Barta's bound for the XXZ model on a 15-site fragment of the simple cubic lattice

For 15 spins 1/2, H = Σ (SᵢˣSⱼˣ + SᵢʸSⱼʸ + 2 SᵢᶻSⱼᶻ) over 22 bonds: 1–2, 1–5, 2–3, 2–7, 3–9, 4–5, 4–6, 5–7, 5–11, 6–7, 6–12, 7–8, 7–9, 7–13, 8–10, 8–14, 9–10, 9–15, 11–13, 12–13, 13–14, 13–15. Bound the lowest energy E with total Sᶻ = 3/2, and the step from E to the lowest energy with Sᶻ = 5/2.

Bounds are rounded outwards (lower ones down, upper ones up) unless marked “about”, and the stars' minima are rounded down. Errors and the step's range come from the printed bounds.

Rotating the sublattice {2,5,6,8,9,13} by π about z (Marshall) makes every exchange element −1/2, so E ≥ min Hψ/ψ for any ψ > 0 on the 5005 configurations with 6 spins down. If a counts antiparallel bonds, ψ = 1 has Hψ/ψ = 11 − 1.5a. As a is at most 22 and averages 22×2×6×9/(15×14) = 396/35, −22 ≤ E ≤ −5.971.

Take ψ = tᵃ with t = 1.34. Exchanging an antiparallel bond's spins adds −½t^(the change in a) to the diagonal energy. The worst configuration at each a:
a | configurations | down spins of the worst | Hψ/ψ
22 | 1 | {2,5,6,8,9,13} | −11 − ½(6t⁻³ + 6t⁻⁴ + 4t⁻⁵ + 3t⁻⁷ + 2t⁻⁸ + t⁻⁹) ≥ −13.966
19 | 6 | {2,5,8,9,12,13} | −8 − ½(t³ + t⁻² + 7t⁻³ + 5t⁻⁴ + 3t⁻⁵ + 2t⁻⁶) ≥ −12.232
18 | 6 | {2,6,8,9,11,13} | −7 − ½(t⁴ + 2t⁻¹ + 7t⁻³ + 3t⁻⁴ + 4t⁻⁵ + t⁻⁶) ≥ −11.828
17 | 35 | {2,5,6,8,9,11} | −6 − ½(t⁵ + 2t⁻¹ + 3t⁻² + 4t⁻³ + 3t⁻⁴ + 3t⁻⁵ + t⁻⁶) ≥ −11.472
16 | 114 | {1,4,7,8,9,13} | −5 − ½(2t + 2 + 6t⁻¹ + 4t⁻² + 2t⁻³) ≥ −11.109
15 | 172 | {5…9,13} | −4 − ½(t⁷ + 2 + 4t⁻¹ + 4t⁻² + 4t⁻³) ≥ −12.317
14 | 371 | {2,5,6,7,8,13} | −3 − ½(t⁸ + 2t + 5t⁻¹ + 3t⁻² + 3t⁻³) ≥ −12.863
13 | 697 | {2,5…9} | −2 − ½(t⁹ + 2t + 2 + 4t⁻¹ + 4t⁻²) ≥ −13.912
12 | 862 | {1,5…9} | −1 − ½(t⁷ + t³ + t² + 3t + 3 + 2t⁻¹ + t⁻²) ≥ −11.515
11 | 939 | {2,4,6,7,8,9} | −½(t⁷ + t⁴ + t³ + t² + 2t + 1 + 2t⁻¹ + 2t⁻²) ≥ −10.735
10 | 824 | {4…9} | 1 − ½(t⁷ + t⁵ + t³ + 2t² + t + 2 + t⁻¹ + t⁻²) ≥ −10.360
9 | 551 | {1,2,5,6,7,8} | 2 − ½(t⁷ + t⁶ + t³ + t² + 3t + 1 + t⁻¹) ≥ −9.758
8 | 298 | {1,3,4,5,10,11} | 3 − ½(t⁸ + t⁵ + t³ + 2t + 2 + t⁻¹) ≥ −8.275
7 | 104 | {1,11…15} | 4 − ½(t⁹ + t⁴ + 2t³ + t² + t + 1) ≥ −9.051
6 | 21 | {6,11…15} | 5 − ½(t⁷ + 2t⁴ + 2t³ + t) ≥ −5.180
5 | 4 | {1…5,11} | 6 − ½(t⁶ + 2t⁵ + t⁴ + t³) ≥ −4.031
So E ≥ −13.966. Raising t worsens the row a = 13, and lowering it a = 22. Numerically, those values of a hold 0.77% and 73% of the true state's weight.

For comparison, a star of d bonds with Sᶻ = m has its lowest level at −Δ/4 − ½√((d+1)²/4 + (Δ² − 1)m²) if |m| ≤ (d − 1)/2, where Δ = 2 is the zz coupling. Its polarized states, at Δd/4, lie higher. H is the sum of the stars of 3, 4 and 5 bonds around {2,5,6,8,9,13}, with the minima −0.5 − ½√(2² + 3×1²), −0.5 − ½√(2.5² + 3×1.5²) and −0.5 − ½√(3² + 3×2²), so E ≥ −3×1.823 − 2×2.303 − 2.792 = −12.867.

The eigenvector certifies −12.25180 ≤ E ≤ −12.25179. Barta's and Rayleigh's bounds, each optimized, with parameters counted after symmetry and errors relative to that upper end:
  tᵃ (1 parameter): −13.957 (14%) and −11.706 (4.5%)
  a factor per bond and site (20 parameters, 0.3 s): −12.414 (1.3%) and −12.045 (1.7%)
  + pairs at distance 2 (41 parameters, 0.4 s): −12.329 (0.63%) and −12.188 (0.52%)
  + all pairs (56 parameters, 0.4 s): −12.327 (0.61%) and −12.199 (0.43%)
Rayleigh's best t is about 2.006, and at its unrounded value Barta's bound is about −278.3.

With 5 spins down, such functions give [−9.747, −9.37]. So by them alone the step lies between −9.747 + 12.199 = 2.452 and −9.37 + 12.327 = 2.957. That sector's eigenvector certifies [−9.44623, −9.44622], and the two eigenvectors narrow the difference to [2.80556, 2.80558].